Bosons with frustrated hopping on the maple-leaf lattice at filling 1

Each site of the infinite maple-leaf lattice (the 3.3.3.3.6 tiling, whose bonds form disjoint hexagons, disjoint triangles and dimers) holds any number of bosons, n = b†b. A site has 2 hexagon bonds, 2 triangle bonds and 1 dimer bond.
H = Σ_hexagon K_ij + 2 Σ_triangle K_ij + Σ_dimer K_ij + Σ u_i, with K_ij = b_i†b_j + h.c. and u = 15n(n − 1).
Bound e, the lowest energy per site at mean density ⟨n⟩ = 1.

Bounds and percentage ranges are rounded outwards (lower ends down, upper ends up). Gaps and other percentages come from the printed numbers.

Anderson's bound writes H as a sum of overlapping cluster Hamiltonians h, each at least its lowest level. A chemical potential handles the density: replacing u by v = u − 1.5n shifts e by −1.5. Each h conserves N = Σ n, so small N can be diagonalized (levels at or near the minimum are rounded down, to certified floors). For the tail of large N, h is bounded by a sum of one-site floors, since ±K_ij ≤ n_i + n_j.
A hexagon bond has h = K₁₂ + (1/7)(v₁ + v₂). On |0, 2⟩, |1, 1⟩, |2, 0⟩ it is [27/7, √2, 0; √2, −3/7, √2; 0, √2, 27/7]. For N = 0…2 the lowest levels are 0, −1.214, −1.2169. For whole n the floor is (15/7)n² − (47/14)n ≥ 3n − 59/14 on each end, so h ≥ 3N − 59/7, which is at least 0.5714 from N = 3 on.
A triangle bond has 2 times the h of a hexagon bond.
A dimer bond has the same h as a hexagon bond.
So e ≥ 1.5 − 1.2169 − 2.4338 + 1/2 × (−1.2169) ≥ −2.760.

For the star of bonds around a site, let h be 0.67u − 8.02n at the centre, plus the mean of 0.08u − 0.26n + K over its 2 hexagon neighbours, plus the mean of 0.21u − 1.72n + 2K over its 2 triangle neighbours, plus 0.04u − 0.13n + 0.5K for its dimer neighbour. For N = 0…11 the lowest levels are 0, −8.377, −9.77, −10.717, −11.138, −11.376, −11.411, −10.862, −10.034, −8.948, −7.542, −5.803. For whole n the floor is 10.05n² − 21.57n ≥ 1.8n − 13.32 on the centre, 0.6n² − 1.23n ≥ 1.8n − 3.69 on each of 2 tips, 1.575n² − 3.435n ≥ 1.8n − 4.17 on each of 2 tips and 0.6n² − 1.23n ≥ 1.8n − 3.69 on one tip, so h ≥ 1.8N − 32.73, which is at least −11.13 from N = 12 on. The stars add up to H with u replaced by u − 10.13n, so e ≥ 10.13 − 11.411 ≥ −1.281.

Trial states bound e from above. The best Gutzwiller product of one-site states that was found has n = 1. On-site energy 0 and hopping 0 give e ≤ 0.000. Products of clusters of 2 sites, holding 1/6 of the hexagon bonds and 1/3 of the triangle bonds, give −0.196. Those of 3 sites, holding all the triangle bonds, give −0.432.

In the table, a cluster's bonds first have equal weights within a class, each with its share of its ends. Then each u, n and bond gets its own weight. The chemical potential is optimized for every entry. Sectors up to the listed N (lower for a row's smaller clusters) are certified one by one. A star's rim is the bonds among its tips. An asterisk means that the tail's floor is reached, so a higher N could do better. Reweighting the stars with their rims stalled, so that entry is the best found with some weights left unoptimized (below). Gaps from the reweighted bounds to −0.432 are relative to T = 0.773, the size of the hopping energy in the cluster product.
clusters | sites | N ≤ | states in the largest sector | e ≥ (equal) | e ≥ (reweighted) | gap | seconds
bonds | 2, 2, 2 | 24 | 25 | −2.760 | −2.760 | 301% | 0.3
pairs of adjacent bonds of one class + dimer bonds | 3, 3, 2 | 6 | 28 | −2.198 | −2.096 | 215% | 0.2
triangles | 3, 3 | 6 | 28 | −1.225 | −1.138 | 91% | 0.2
two triangles on one bond | 4, 4 | 9 | 220 | −1.034 | −0.889* | 59% | 3
stars | 6 | 11 | 4368 | −1.383 | −1.281 | 110% | 28
stars with their rims | 6 | 11 | 4368 | −0.867 | −0.785* | 46% | 36

For the stars with their rims, leaving the weights of n, of u or of the bonds unoptimized gives −0.785, −0.867 or −0.867 (for u and the bonds the search stalled, and the equal weights' bound is given). With all weights free, also making equivalent sites agree on every P(n) up to n = 4 is inconclusive, as that search ended with a weaker bound. Thus −0.785 ≤ e ≤ −0.432, and the Gutzwiller bound is too high by 55% to 102% of T.

With the hopping scaled by s, using reweighted stars with their rims:
s | e ≥ | Gutzwiller e ≤ | its largest |⟨b⟩|
1/4 | −0.060 (limited by the tail) | 0.000 | 0
1/2 | −0.374 (limited by the tail) | 0.000 | 0
3/4 | −0.486 (limited by the tail) | 0.000 | 0
5/4 | −1.359 (limited by the tail) | 0.000 | 0
3/2 | −1.478 (limited by the tail) | −0.00005 | 0.14
2 | −2.512 (limited by the tail) | −0.311 | 0.64
As e is concave in s, the true hopping energy at s = 1 is at least (−2.512 + 0.432)/1 = −2.08 and at most (−0.432 + 0.06)/0.75 = −0.496.